Ising model on the breathing square lattice, with J₁, J₂, J₃, J₄ and h

The infinite breathing square lattice has sites (0,0), (3,0), (0,3), (3,3), repeated with periods (7,0) and (0,7), with metric R² = x² + y². Each site has a spin σ = ±1, and H = Σ J σᵢσⱼ − Σ h σᵢ, counting each pair once, with couplings labelled by symmetry class.

class | R² | example | pairs per site
1 | 9 | (0,0) to (3,0) | 1
2 | 16 | (−4,0) to (0,0) | 1
3 | 18 | (0,0) to (3,3) | 1/2
4 | 25 | (−4,0) to (0,3) | 1

Bound the ground-state energy per site, E₀, for (J₁, J₂, J₃, J₄, h) = (3, −1, 2, 1, 9), (4, 1, 1, −1, 10), (6, −3, 4, −6, 1) and (3, −1, 1, 1, 2).

With spatial averages M = ⟨σ⟩ and C = ⟨σᵢσⱼ⟩, the energy per site is E = J₁C₁ + J₂C₂ + (1/2)J₃C₃ + J₄C₄ − hM. An inequality that holds in every state of a small cluster can be averaged over all the cluster's symmetry images. That makes it a linear constraint on these moments in any configuration, periodic or not. Below, a, b, c, … are the values on a cluster's sites, in order, and brackets give the classes of their pairs. Each step adds a constraint that the last optimum violates, and minimizes E again. The steps were picked from a wider search, with the final certificate known.

For (3, −1, 2, 1, 9), E = −9M + 3C₁ − C₂ + C₃ + C₄. Term by term, E ≥ −15 at the moments (M, C₁, C₂, C₃, C₄) = (1, −1, 1, −1, −1).
On the pair a (0,0), b (3,0) [in class 1], L₁ = ⟨(1−a)(1−b)⟩ = 1 − 2M + C₁ ≥ 0. It was −2 at the last optimum; now linear programming gives E ≥ −9 at (1, 1, 1, −1, −1).
On (−4,0), (0,3) [in class 4], L₂ = ⟨(1−a)(1−b)⟩ = 1 − 2M + C₄ ≥ 0. It was −2; now E ≥ −7 at (1, 1, 1, −1, 1).
On (0,0), (3,3) [in class 3], L₃ = ⟨(1−a)(1−b)⟩ = 1 − 2M + C₃ ≥ 0. It was −2; now E ≥ −6 at (0, −1, 1, −1, −1).
On the right triangle a (0,0), b (3,0), c (0,3) [ab, ac in class 1; bc in 3], ⟨(a+b+c)²⟩ = 3 + 4C₁ + 2C₃ ≥ 1, as the sum is odd, so L₄ = 1 + 2C₁ + C₃ ≥ 0. It was −2; now E ≥ −17/3 at (1/3, −1/3, 1, −1/3, −1/3).
On the square a (0,0), b (3,0), c (0,3), d (3,3) [ab, ac, bd, cd in 1; ad, bc in 3], ⟨(a+b+c+d−1)²⟩ = 5 − 8M + 8C₁ + 4C₃ ≥ 1, so L₅ = 1 − 2M + 2C₁ + C₃ ≥ 0. It was −2/3; now E ≥ −11/2 at (1/2, 0, 1, 0, 0).
The certificate is E + 11/2 = (5/2)L₁ + L₂ + (3/4)L₃ + (1/4)L₅ + (1 − C₂), in which no term is negative. From above, a search of periodic cells suggests σ = −1 only at (−4,−4), (0,−4), (−4,0), (0,0), with periods (14,0), (0,14) (16-site cell). Per cell 8 of 16, 0 of 16, 4 of 8 and 8 of 16 pairs are antiparallel, which matches the optimum, so E₀ = −11/2.
Relative to the ordering energy (a uniformly random configuration’s energy minus this one’s), 11/2, the gap went 173%, 64%, 27%, 9.1%, 3.0%, 0, and dropping one constraint reopens it to 45% (L₁), 27% (L₂), 27% (L₃) or 3.0% (L₅). For general couplings the multipliers are (h − J₃ − 2J₄)/2 on L₁, J₄ on L₂, (J₃ + h − 2J₁ − 2J₄)/4 on L₃, (2J₁ + J₃ + 2J₄ − h)/4 on L₅ and −J₂ on (1 − C₂). Varying J₂ alone, the proof holds for J₂ ≤ 0. Above 0 the structure is beaten by σ = −1 only where x − y ≡ 4 mod 7 (4-site cell), with moments (1/2, 0, 0, 0, 0).

For (4, 1, 1, −1, 10), E = −10M + 4C₁ + C₂ + (1/2)C₃ − C₄. With L₁ to L₅, E ≥ −15/2 at (1, 1, −1, 1, 1).
On (−4,0), (0,0) [in class 2], L₆ = ⟨(1−a)(1−b)⟩ = 1 − 2M + C₂ ≥ 0. It was −2; now E ≥ −6 at (1/2, 0, 0, 0, 1).
The certificate is E + 6 = (7/2)L₁ + (1/4)L₃ + (1/4)L₅ + L₆ + (1 − C₄). Take σ = −1 only where x + y ≡ 0, 13 mod 14 (8-site cell). Per cell 4 of 8, 4 of 8, 2 of 4 and 0 of 8 pairs are antiparallel, which matches the optimum, so E₀ = −6.
Relative to the ordering energy, 6, the gap went 25%, 0, and dropping one constraint reopens it to 58% (L₁), 8.3% (L₃), 2.8% (L₅) or 25% (L₆). The simpler choice of σ = −1 only where x + y ≡ 3 mod 7 (4-site cell) has moments (0, −1, −1, 1, 1), so the certificate's nonzero term is L₃ = 2, and it lies (1/4)·2 = 1/2 above the lower bound.

For (6, −3, 4, −6, 1), E = −M + 6C₁ − 3C₂ + 2C₃ − 6C₄. With L₁ to L₆, E ≥ −13 at (0, −1, 1, 1, 1).
On (−4,0), (0,0), (0,3) [bc in 1; ab in 2; ac in 4], (b+c−a)² ≥ 1 gives L₇ = 1 + C₁ − C₂ − C₄ ≥ 0. It was −2; now E ≥ −8 at (0, 0, 0, −1, 1).
The certificate is E + 8 = L₄ + (1/2)L₅ + 3L₇ + (1/2)(1 + C₃) + 3(1 − C₄). Take σ = −1 only where 3x + y ≡ 0, 5, 9, 10 mod 14 (8-site cell). Per cell 4 of 8, 4 of 8, 4 of 4 and 0 of 8 pairs are antiparallel, which matches the optimum, so E₀ = −8.
Relative to the ordering energy, 8, the gap went 63%, 0, and dropping one constraint reopens it to 25% (L₄) or 63% (L₇). Dropping just L₅ costs nothing. As C₁ = (1/2)L₄ − (1/2)(1 + C₃), any configuration within ε of E₀ has −ε ≤ C₁ ≤ (1/2)ε.

For (3, −1, 1, 1, 2), E = −2M + 3C₁ − C₂ + (1/2)C₃ + C₄. With L₁ to L₇, E ≥ −9/2 at (0, −1, 1, 1, −1).
The certificate is E + 9/2 = L₅ + (1 + C₁) + (1 − C₂) + (1/2)(1 − C₃) + (1 + C₄). Take σ = −1 only where x + y ≡ 0 mod 2 (8-site cell). Per cell 8 of 8, 0 of 8, 0 of 4 and 8 of 8 pairs are antiparallel, which matches the optimum, so E₀ = −9/2.
For general couplings the multipliers are h/2 on L₅, J₁ − h on (1 + C₁), −J₂ on (1 − C₂), (h − J₃)/2 on (1 − C₃) and J₄ on (1 + C₄). Varying J₄ alone, the proof holds for J₄ ≥ 0.

The searches whose results were kept took 0.3 s.